Choosing N-representability conditions beyond P, Q and G: one B–Si σ bond and two Si–H σ bonds of the molecule [SiH3]B1CO1

The molecule CH₅BOSi (SMILES [SiH3]B1CO1). Bond lengths in Å: Si–B 1.95; Si–H5, Si–H7 1.47. We keep 6 electrons in 6 atom-centred combinations of RHF/6-31G orbitals, and freeze the other 32. They are 1 = sp(Si→B), 2 = sp(B→Si), 3 = sp(Si→H7), 4 = s(H7), 5 = sp(Si→H5), 6 = s(H5).

H = Σ h_pq E_pq + ½ Σ (pq|rs)(E_pq E_rs − δ_qr E_ps), where E_pq = a_p†a_q + b_p†b_q, and a and b annihilate up and down electrons. Our bounds are for this finite model, defined by these rounded integrals, with h_pq = h_qp, (pq|rs) = (qp|rs) = (rs|pq) and all others zero. Repulsion integrals under 6 were replaced by their mean field. All energies are in millihartree.
h11 = −1954, h22 = −1823, h33 = −1956, h44 = −1858, h55 = −1952, h66 = −1852, h12 = −356, h13 = −90, h14 = −13, h15 = −82, h16 = −16, h23 = −30, h24 = −17, h25 = −21, h26 = −19, h34 = −317, h35 = −91, h36 = −18, h45 = −18, h46 = −11, h56 = −312
(11|11) = 461, (11|22) = 375, (11|33) = 391, (11|44) = 280, (11|55) = 391, (11|66) = 280, (22|22) = 683, (22|33) = 281, (22|44) = 210, (22|55) = 279, (22|66) = 206, (33|33) = 463, (33|44) = 383, (33|55) = 395, (33|66) = 286, (44|44) = 807, (44|55) = 285, (44|66) = 212, (55|55) = 465, (55|66) = 385, (66|66) = 809
(12|12) = 13, (13|13) = 49, (15|15) = 49, (34|34) = 11, (35|35) = 51, (56|56) = 11
(11|12) = 23, (11|13) = 25, (11|15) = 24, (11|16) = 6, (11|35) = −6, (22|12) = 19, (22|13) = 22, (22|15) = 20, (22|16) = 6, (22|23) = −24, (22|25) = −25, (22|35) = −16, (22|56) = −7, (33|13) = 29, (33|15) = −7, (33|23) = 6, (33|34) = 15, (33|35) = 27, (44|13) = 26, (44|14) = −18, (44|15) = −18, (44|23) = 8, (44|34) = 11, (44|35) = 27, (44|45) = −20, (44|56) = −7, (55|13) = −6, (55|15) = 27, (55|25) = 7, (55|35) = 27, (55|56) = 15, (66|13) = −18, (66|15) = 22, (66|16) = −18, (66|25) = 9, (66|34) = −8, (66|35) = 27, (66|36) = −19, (66|56) = 11
(12|35) = −7, (13|15) = −6, (13|25) = −6, (13|34) = 6, (13|56) = −6, (15|34) = −6

How cheaply can we bound the energy E of the lowest singlet to within 0.4? The variational 2-RDM (two-electron reduced density matrix) lower bound, or bootstrap, is a semidefinite program. Its unknowns are the one- and two-body moments (expectation values), and it minimizes ⟨H⟩ under conditions that the true state meets. The moments that it finds, the minimizer, need not be those of any state. They can be taken real, and averaged over spin rotations. We start with the sum rules ⟨N⟩ = 6, ⟨E_pq N⟩ = 6⟨E_pq⟩ and ⟨S²⟩ = 0, and with ⟨O†O⟩ ≥ 0 for every O that removes two electrons (the P condition), adds two (Q) or moves one (G). At each step we try further conditions, going on to larger ones, up to a limit, if none gains much. We shortlist them by their results, and from that list keep the cheapest that meets the target, or else the cheapest that gains at least half as much as the best.

For orbital 1, say, α1 = a1†a1, β1 = b1†b1, α1′ = 1 − α1, n1 = E11, q1 = n1 − 1, S1 is its spin, and s1 projects on single occupation. A configuration lists the number of electrons in each orbital. The upper bound comes from a trial state, here the lowest singlet eigenvector, at −8413.226. Its main configurations, with their weights rounded down, are 111111 20.0%, 021111 9.5%, 111102 7.9%, 110211 7.9%, 201111 5.7%, 111120 5.5%. Numbers are computed in floating point unless they are called proved. Proved bounds are rounded outwards. Unproved energies and gains can be off by 1 in their last digit, as we round them so that they add up. Working uses the printed numbers, an expectation value given without working uses the unrounded moments, and a 0 may be a small number rounded.

Step 1. P, Q and G give −8415.924, which leaves a gap of 2.698. We show a few of the moments, rounded, in units of 10⁻⁵. We mostly pick ones that differ a lot from the trial state's, or that a test below depends on.
moment | meaning | trial state | minimizer
S1·S3 | spin correlation of sp(Si→B) and sp(Si→H7) | 1010 | 1421
S3·S4 | spin correlation of sp(Si→H7) and s(H7) | −44470 | −44750
S3·S5 | spin correlation of sp(Si→H7) and sp(Si→H5) | 1173 | 1565
S4·S5 | spin correlation of s(H7) and sp(Si→H5) | −1266 | −1607
S5·S6 | spin correlation of sp(Si→H5) and s(H5) | −44416 | −44716
E53 | an electron from sp(Si→H7) to sp(Si→H5) | 4291 | 4279
E53² | a pair from sp(Si→H7) to sp(Si→H5) | −332 | −968
Against the trial state, the minimizer changes the terms of H that move no electrons by −3.46. Among the others, it saves most on moving a pair from sp(Si→H7) to sp(Si→H5) (−0.32), then an electron from sp(Si→H7) to sp(Si→H5) (−0.31), then an electron from sp(Si→B) to sp(Si→H5) (−0.25).

Erdahl's T1 condition is ⟨O†O + OO†⟩ ≥ 0 for any sum O of products of three annihilators. The three-body terms cancel. T2 is like T1, but for products of a creator followed by two annihilators. The negative eigenvalues of the whole T1 matrix, over spin orbitals, add up to −8486 in those units, with most weight on products of the orbitals 356 (6%), 456 (6%), 346 (6%) and 345 (6%). Those of T2 add up to −36966, led by 3†34 (2%), 5†56 (2%), 5†34 (2%) and 4†34 (2%).

To find the numbered tests, we scan thousands of simple inequalities at the minimizer, and pick a few that it breaks, favouring short ones with a large estimated gain. For contrast, we sometimes add one that it meets.

(1) An odd number of electrons in sp(B→Si) leaves a net spin. With Y = q2 and T = 2 S1 + S2, Y + 2Tz is odd, so its square is at least 1, and averaging over rotations gives 3Y² + 4T² ≥ 3.
⟨Y²⟩ = ⟨1 − s2⟩ = 100000 − 57105 = 42895
⟨T²⟩ = ⟨3 s1 + ¾ s2 + 4 S1·S2⟩ = 3(56832) + ¾(57105) + 4(−42593) ≈ 42953
⟨3Y² + 4T² − 3⟩ = 3(42895) + 4(42953) − 300000 = 497, so it holds. The trial state gives 2062.

(2) This tests the amplitude for moving an electron from sp(Si→B) to s(H7) with the T1 operators u = a4a5a6, v = a1a5a6 and w = a1a3a6, writing (u,v) for ⟨u†v + vu†⟩.
(u,u) = ⟨α4α5α6 + α4′α5′α6′⟩ = ⟨¼ + ¼ q4q5 + ¼ q4q6 + ¼ q5q6 + ⅓ S4·S5 + ⅓ S4·S6 + ⅓ S5·S6⟩ = 46
(v,v) = ⟨α1α5α6 + α1′α5′α6′⟩ = ⟨¼ + ¼ q1q5 + ¼ q1q6 + ¼ q5q6 + ⅓ S1·S5 + ⅓ S1·S6 + ⅓ S5·S6⟩ = 44
(w,w) = ⟨α1α3α6 + α1′α3′α6′⟩ = ⟨¼ + ¼ q1q3 + ¼ q1q6 + ¼ q3q6 + ⅓ S1·S3 + ⅓ S1·S6 + ⅓ S3·S6⟩ = 24388
(u,v) = ⟨−a4†a1 + a4†a1α5 + a4†a1α6⟩ = ⟨−⅙ E41 + ⅙ E41q5 + ⅙ E41q6 − ⅙ E51E45 − ⅙ E61E46⟩ = −66
(u,w) = ⟨a4†a5†a3a1⟩ = ⟨⅙ E41E53 − ⅙ E51E43⟩ = −914
(v,w) = ⟨−a5†a3 + a5†a3α1 + a5†a3α6⟩ = ⟨−⅙ E53 + ⅙ E53q1 + ⅙ E53q6 − ⅙ E13E51 − ⅙ E63E56⟩ = −499
For O = 18u + 16v + w, (O,O) = 324(46) + 256(44) + 24388 + 576(−66) + 36(−914) + 32(−499) = −36332, which is impossible. The trial state gives 20066. Mixing in 36332/56398 ≈ 64% of the trial state would repair it, so alone it can close at most that much of the gap.

(3) This tests the amplitude for moving an electron from sp(Si→H7) to s(H5) with the T2 operators u = b5†a5a6, v = b4†a3a4 and w = b3†a3a6.
(u,u) = ⟨α5β5′α6 + α5′β5α6′⟩ = ⟨½ s5 + ⅔ S5·S6⟩ = ½(59694) + ⅔(−44716) ≈ 36
(v,v) = ⟨α3α4β4′ + α3′α4′β4⟩ = ⟨½ s4 + ⅔ S3·S4⟩ = ½(60022) + ⅔(−44750) ≈ 178
(w,w) = ⟨α3β3′α6 + α3′β3α6′⟩ = ⟨½ s3 + ⅔ S3·S6⟩ = ½(59733) + ⅔(−1604) ≈ 28797
(u,v) = 0
(u,w) = ⟨−a3†b5†b3a5⟩ = ⟨⅔ S3·S5⟩ = ⅔(1565) ≈ 1043
(v,w) = ⟨−a6†b4†b3a4⟩ = ⟨−⅙ E63 − ⅙ E63q4 − ⅓ E43E64⟩ = −⅙(333) − ⅙(1179) − ⅓(−5535) = 1593
For O = 18u + 9v − w, (O,O) = 324(36) + 81(178) + 28797 + 324(0) − 36(1043) − 18(1593) = −11343, which is impossible. The trial state gives 25402.

T2′ extends T2 by letting each of its two squares add its own single annihilators, on any of the same orbitals, to O. Braces limit O to some orbitals. Three sets in braces give the orbitals for each of O's three factors. Doublet or quartet limits O to that spin. We can ask that a few orbitals have a positive reduced density matrix, with only the electron numbers and spins that the other orbitals can complete. Its higher moments are new unknowns, shared with any other condition on those orbitals.
A condition's cost is its number of Lagrange multipliers: one for an equation or inequality, and r(r + 1)/2 for each spin block with r rows, which makes 2034 for P, Q and G. Its least eigenvalue is that of its matrix at the current minimizer, in the moments' units, with a row for each distinct product of operators. Its gain is the rise in the bound when we add it and solve again. A density matrix has a row for each allowed state. Higher moments are chosen to make the least eigenvalue as large as possible, even where kept conditions share them.
To search for good orbitals for a type of condition, we estimate the gains of many choices, solve with up to three of the most promising, and list the best. Other candidates may just take the orbitals of a numbered test. In all we solve with 20 conditions, and list 10.
condition | cost | least eigenvalue | gain
(2) alone | 1 | – | 0.071
(3) with any coefficients | 6 | −29 | 0.033
(1) for every choice of orbitals | 30 | – | 0.000
T1 on {6}{1,4}{3,5} | 46 | −81 | 0.108
quartet T2 on {3,5}†{3,5,6}{4,5,6} | 78 | −104 | 0.269
T1 on {2}{3,5}{1,4,6} | 99 | −165 | 0.411
density matrix of {3,4,6} | 105 | −7.9 | 0.220
T2′ on {1,3,4}†{4}{3,4} | 126 | −24 | 0.012
density matrices of all pairs | 225 | −3.1 | 0.004
quartet T2 on {3,4,5,6} | 300 | −128 | 0.409
We keep quartet T2 on {3,5}†{3,5,6}{4,5,6}, and the gap falls to 2.429.

Step 2.
moment | meaning | trial state | minimizer
S1·S2 | spin correlation of sp(Si→B) and sp(B→Si) | −42245 | −42588
S1·S3 | spin correlation of sp(Si→B) and sp(Si→H7) | 1010 | 1505
S1·S6 | spin correlation of sp(Si→B) and s(H5) | −1055 | −1426
S2·S4 | spin correlation of sp(B→Si) and s(H7) | 931 | 1372
E53 | an electron from sp(Si→H7) to sp(Si→H5) | 4291 | 4471

The negative eigenvalues of T1 add up to −7666, led by 123 (6%), 125 (6%), 134 (6%) and 234 (6%). Those of T2 add up to −33407, led by 1†12 (2%), 2†12 (2%), 3†12 (2%) and 2†34 (2%).

(4) This tests the amplitude for moving an electron from sp(B→Si) to sp(Si→H7) with the T2 operators u = b1†a1a2, v = b4†a3a4 and w = b3†a2a3.
(u,u) = ⟨α1β1′α2 + α1′β1α2′⟩ = ⟨½ s1 + ⅔ S1·S2⟩ = ½(56844) + ⅔(−42588) = 30
(v,v) = ⟨α3α4β4′ + α3′α4′β4⟩ = ⟨½ s4 + ⅔ S3·S4⟩ = ½(59915) + ⅔(−44620) ≈ 211
(w,w) = ⟨α2α3β3′ + α2′α3′β3⟩ = ⟨½ s3 + ⅔ S2·S3⟩ = ½(59646) + ⅔(−1523) ≈ 28808
(u,v) = 0
(u,w) = ⟨a1†b3†b1a3⟩ = ⟨−⅔ S1·S3⟩ = −⅔(1505) ≈ −1003
(v,w) = ⟨a4†b3†b4a2⟩ = ⟨⅙ E32 + ⅙ E32q4 + ⅓ E42E34⟩ = ⅙(682) + ⅙(832) + ⅓(−4911) ≈ −1385
For O = 20u + 6v + w, (O,O) = 400(30) + 36(211) + 28808 + 240(0) + 40(−1003) + 12(−1385) = −8336, which is impossible. The trial state gives 29401. So alone it can close at most 8336/37737 ≈ 22% of the gap.

(5) This tests the amplitude for moving an electron from sp(B→Si) to sp(Si→H5) with the T1 operators u = a1a5a6, v = a1a2a6 and w = a2a3a6.
(u,u) = ⟨α1α5α6 + α1′α5′α6′⟩ = ⟨¼ + ¼ q1q5 + ¼ q1q6 + ¼ q5q6 + ⅓ S1·S5 + ⅓ S1·S6 + ⅓ S5·S6⟩ = 61
(v,v) = ⟨α1α2α6 + α1′α2′α6′⟩ = ⟨¼ + ¼ q1q2 + ¼ q1q6 + ¼ q2q6 + ⅓ S1·S2 + ⅓ S1·S6 + ⅓ S2·S6⟩ = 42
(w,w) = ⟨α2α3α6 + α2′α3′α6′⟩ = ⟨¼ + ¼ q2q3 + ¼ q2q6 + ¼ q3q6 + ⅓ S2·S3 + ⅓ S2·S6 + ⅓ S3·S6⟩ = 24434
(u,v) = ⟨−a5†a2 + a5†a2α1 + a5†a2α6⟩ = ⟨−⅙ E52 + ⅙ E52q1 + ⅙ E52q6 − ⅙ E12E51 − ⅙ E62E56⟩ = 75
(u,w) = ⟨a1†a5†a3a2⟩ = ⟨⅙ E12E53 − ⅙ E52E13⟩ = 911
(v,w) = ⟨a3†a1 − a3†a1α2 − a3†a1α6⟩ = ⟨⅙ E31 − ⅙ E31q2 − ⅙ E31q6 + ⅙ E21E32 + ⅙ E61E36⟩ = −260
For O = 19u − 18v − w, (O,O) = 361(61) + 324(42) + 24434 − 684(75) − 38(911) + 36(−260) = −35215, which is impossible. The trial state gives 21383. So alone it can close at most 35215/56598 ≈ 62% of the gap.

We solve with 19 conditions, and list 9.
condition | cost | least eigenvalue | gain
(5) alone | 1 | – | 0.048
(4) alone | 1 | – | 0.011
(5) with any coefficients | 6 | −52 | 0.050
T2 on {1,3,4,6}†{2}{1,2} | 88 | −75 | 0.059
density matrix of {2,5,6} | 105 | −6.8 | 0.144
quartet T2 on {1,2,5,6} | 300 | −94 | 0.265
T2′ on {3,4}†{2,3}{1,2,3} | 321 | −135 | 0.177
T2 on {1,3,4}†{1,3}{2,4} | 378 | −83 | 0.176
T1 on {1,6}{1,2,5}{1,2,3,6} | 423 | −177 | 0.836
We keep T1 on {1,6}{1,2,5}{1,2,3,6}, and the gap falls to 1.593.

Step 3. The unit is now 10⁻⁴.
moment | meaning | trial state | minimizer
S1·S3 | spin correlation of sp(Si→B) and sp(Si→H7) | 101 | 146
S2·S3 | spin correlation of sp(B→Si) and sp(Si→H7) | −107 | −150
S2·S4 | spin correlation of sp(B→Si) and s(H7) | 93 | 134
E31 | an electron from sp(Si→B) to sp(Si→H7) | 330 | 351
E53² | a pair from sp(Si→H7) to sp(Si→H5) | −33 | −86

The negative eigenvalues of T1 add up to −383, led by 124 (7%), 456 (7%), 356 (7%) and 123 (7%). Those of T2 add up to −1748, led by 4†56 (3%), 4†34 (3%), 3†34 (3%) and 4†12 (2%).

We solve with 16 conditions, and list 7.
condition | cost | least eigenvalue | gain
quartet T2 on {1,2,3} | 45 | 2.3 | 0.000
density matrix of {1,2,3} | 105 | −0.33 | 0.037
density matrices of all pairs | 225 | 0.17 | 0.000
quartet T2 on {1,2,5,6} | 300 | −1.1 | 0.005
T2′ on {3,4}†{1,2}{1,2,3} | 321 | −4.1 | 0.036
T2 on {1,2,3}†{3,4}{1,3,4} | 345 | −4.9 | 0.050
T1 on {2,4}{1,2,3}{1,2,4,5} | 423 | −11 | 0.361
The last addition has cut the gain of quartet T2 on {1,2,5,6} from 0.265 to 0.005. We keep T1 on {2,4}{1,2,3}{1,2,4,5}, and the gap falls to 1.232.

Step 4.
moment | meaning | trial state | minimizer
S1·S4 | spin correlation of sp(Si→B) and s(H7) | −107 | −133
S2·S3 | spin correlation of sp(B→Si) and sp(Si→H7) | −107 | −132
S4·S6 | spin correlation of s(H7) and s(H5) | 108 | 135
E51 | an electron from sp(Si→B) to sp(Si→H5) | 356 | 379
E53² | a pair from sp(Si→H7) to sp(Si→H5) | −33 | −89
Against the trial state, the minimizer changes the terms of H that move no electrons by −1.44. Among the others, it saves most on moving a pair from sp(Si→H7) to sp(Si→H5) (−0.29), then an electron from sp(Si→B) to sp(Si→H5) (−0.28), then an electron from sp(Si→B) to sp(Si→H7) (−0.25).

The negative eigenvalues of T1 add up to −202, led by 456 (8%), 345 (7%), 346 (7%) and 356 (7%). Those of T2 add up to −969, led by 4†56 (3%), 3†56 (3%), 6†34 (3%) and 5†56 (3%).

We solve with 21 conditions, and list 8.
condition | cost | least eigenvalue | gain
quartet T2 on {1,2,3} | 45 | 5.4 | 0.000
density matrix of {3,4,6} | 105 | −0.26 | 0.035
T2 on {1,2,3}†{3,4}{1,3,4} | 345 | 2.7 | 0.000
T2 on {3,4,5}†{3,5,6}{3,5,6} | 423 | −1.9 | 0.007
T2′ on {3,4,5} | 606 | −0.86 | 0.002
T2 on {3,4,5,6}†{3}{1,3,4,5,6} | 802 | −6.2 | 0.105
T1 on {1,3,4,5,6} | 875 | −8.5 | 0.353
T2′ on {3,4,5}†{4,6}{1,5,6} | 1066 | −6.9 | 0.123
We keep T1 on {1,3,4,5,6}, and the gap falls to 0.879.

Step 5.
moment | meaning | trial state | minimizer
S1·S3 | spin correlation of sp(Si→B) and sp(Si→H7) | 101 | 119
S3·S5 | spin correlation of sp(Si→H7) and sp(Si→H5) | 117 | 135
S3·S6 | spin correlation of sp(Si→H7) and s(H5) | −127 | −145
E31 | an electron from sp(Si→B) to sp(Si→H7) | 330 | 335
E51 | an electron from sp(Si→B) to sp(Si→H5) | 356 | 364

The negative eigenvalues of T1 add up to −98, led by 125 (5%), 126 (5%), 123 (5%) and 346 (4%). Those of T2 add up to −455, led by 2†12 (3%), 1†12 (3%), 4†34 (2%) and 3†34 (2%).

We solve with 14 conditions, and list 7.
condition | cost | least eigenvalue | gain
density matrix of {1,2,3} | 105 | −0.04 | 0.002
T1 on {4,5}{1,4,5}{2,3,4,5} | 281 | −0.15 | 0.001
quartet T2 on {1,2,3,4} | 300 | 1.3 | 0.000
T2′ on {1,2,3} | 606 | 0.68 | 0.000
T2′ on {3,4,5}†{4,6}{1,5,6} | 1066 | 0.39 | 0.000
T2 on {1,2,5,6} | 2380 | −0.88 | 0.004
all of T1 | 2695 | −4.5 | 0.614
We keep all of T1, and the gap falls to 0.265.

These five additions cost 4494, and meet the target. Leaving out each addition in turn would lose 0.000, 0.000, 0.000, 0.000 and 0.614. So T1 on {1,3,4,5,6}, the costliest that the target can spare, could now be dropped, which would save 875 and leave a gap of 0.265. For comparison, P, Q and G would leave 0.013 with all of T2′ at a cost of 30201.

For the conditions that we kept, the Lagrange multipliers write H as a constant plus terms with nonnegative expectation values (a sum-of-squares certificate, too long to print). Rounding them and the trial state, checking in exact arithmetic and rounding the result outwards proves −8413.492 ≤ E ≤ −8413.225.
Evaluating the certificate in the trial state shows where the remaining gap is, rounded so as to add up: 0.006 in P, 0.014 in Q, 0.084 in G and 0.161 in all of T1. The other conditions have under 0.001 each.